Charge transfer with four strictly correlated electrons on 5 sites of a face-centred cubic lattice

A finite lattice model has four electrons, at most two per site. With coordinates in units of 1/√2, the sites are A (0,0,0), B (1,1,0), C (1,0,1), D (0,1,1), E (1,1,2). The Coulomb pair energy 100/r is rounded to w = 100, 71, 58 at squared distances r² = 1, 2, 3. A pair on one site has w = 200. For 0 ≤ x ≤ 1 the mean occupations are ρ = A 2 − x, B 0.6, C 0.6, D 0.6, E 0.2 + x. A plan is a mixture of configurations (lists of occupied sites) with these means, and V(x) is the least mean repulsion of any plan.

The pair energies are
    A   B   C   D   E
A 200 100 100 100  58
B     200 100 100  71
C         200 100 100
D             200 100
E                 200

Lower bounds. For a potential u on the sites, let c be the least of repulsion minus summed u over the 45 configurations. Averaging over a plan gives V(x) ≥ c + Σ u_i ρ_i(x), a line of slope u_E − u_A. Each u below is optimal at the stated x, and a configuration that attains c is in brackets.
1. At x = 0, u = (213, 113, 113, 113, 0) has c = 700 − 652 = 48 (AABC) and Σuρ = 629.4 − 213x, so V ≥ 677.4 − 213x.
2. At x = 1, u = (74, 0, 29, 29, 58) has c = 632 − 264 = 368 (AAEE) and Σuρ = 194.4 − 16x, so V ≥ 562.4 − 16x.
3. Lines 1 and 2 cross at x ≈ 0.58, where u = (129, 42, 71, 71, 0) has c = 587 − 300 = 287 (AABE) and Σuρ = 368.4 − 129x, so V ≥ 655.4 − 129x.
4. Lines 1 and 3 cross at x ≈ 0.26, where u = (155, 55, 84, 84, 0) has c = 587 − 365 = 222 (AABE) and Σuρ = 443.8 − 155x, so V ≥ 665.8 − 155x.
5. Lines 2 and 3 cross at x ≈ 0.82, where u = (87, 0, 29, 29, 45) has c = 587 − 219 = 368 (AABE) and Σuρ = 217.8 − 42x, so V ≥ 585.8 − 42x.

Upper bounds. At both ends, and wherever the highest line changes, a plan attains it:
x = 0: 0.4 AACD + 0.2 AABC + 0.2 AABD + 0.2 AABE costs 0.4·700 + 0.2·700 + 0.2·700 + 0.2·587 = 677.4.
Lines 1 and 4, x = 11.6/58 = 0.2: 0.4 AABE + 0.4 AACD + 0.2 ABCD costs 0.4·587 + 0.4·700 + 0.2·600 = 634.8.
Lines 4 and 3, x = 10.4/26 = 0.4: 0.4 ABCD + 0.2 AABE + 0.2 AACE + 0.2 AADE costs 0.4·600 + 0.2·587 + 0.2·616 + 0.2·616 = 603.8.
Lines 3 and 5, x = 69.6/87 = 0.8: 0.4 ACDE + 0.2 AABE + 0.2 ABCE + 0.2 ABDE costs 0.4·558 + 0.2·587 + 0.2·529 + 0.2·529 = 552.2.
Lines 5 and 2, x = 23.4/26 = 0.9: 0.3 ABCE + 0.3 ABDE + 0.3 ACDE + 0.1 AAEE costs 0.3·529 + 0.3·529 + 0.3·558 + 0.1·632 = 548.
x = 1: 0.4 ACDE + 0.2 ABCE + 0.2 ABDE + 0.2 ABEE costs 0.4·558 + 0.2·529 + 0.2·529 + 0.2·558 = 546.4.
Mixing neighbouring plans attains it in between, so V is exact throughout. Its greatest sag below its end-to-end chord is 21.2, and relative to that the largest gap was 128% with 2 lines, 17% with 3 and 9.4% with 4.

At a kink two potentials are optimal, so their difference stops a combination of counts n from fluctuating:
x | slope | in every optimal plan
0.2 | −213 → −155 | 2n(E) + n(CD) = 2
0.4 | −155 → −129 | n(E) − n(A) = −1
0.8 | −129 → −42 | n(E) = 1
0.9 | −42 → −16 | n(E) − n(A) = 0
For any bias b between −129 and −42, V(x) − bx is least at x = 0.8.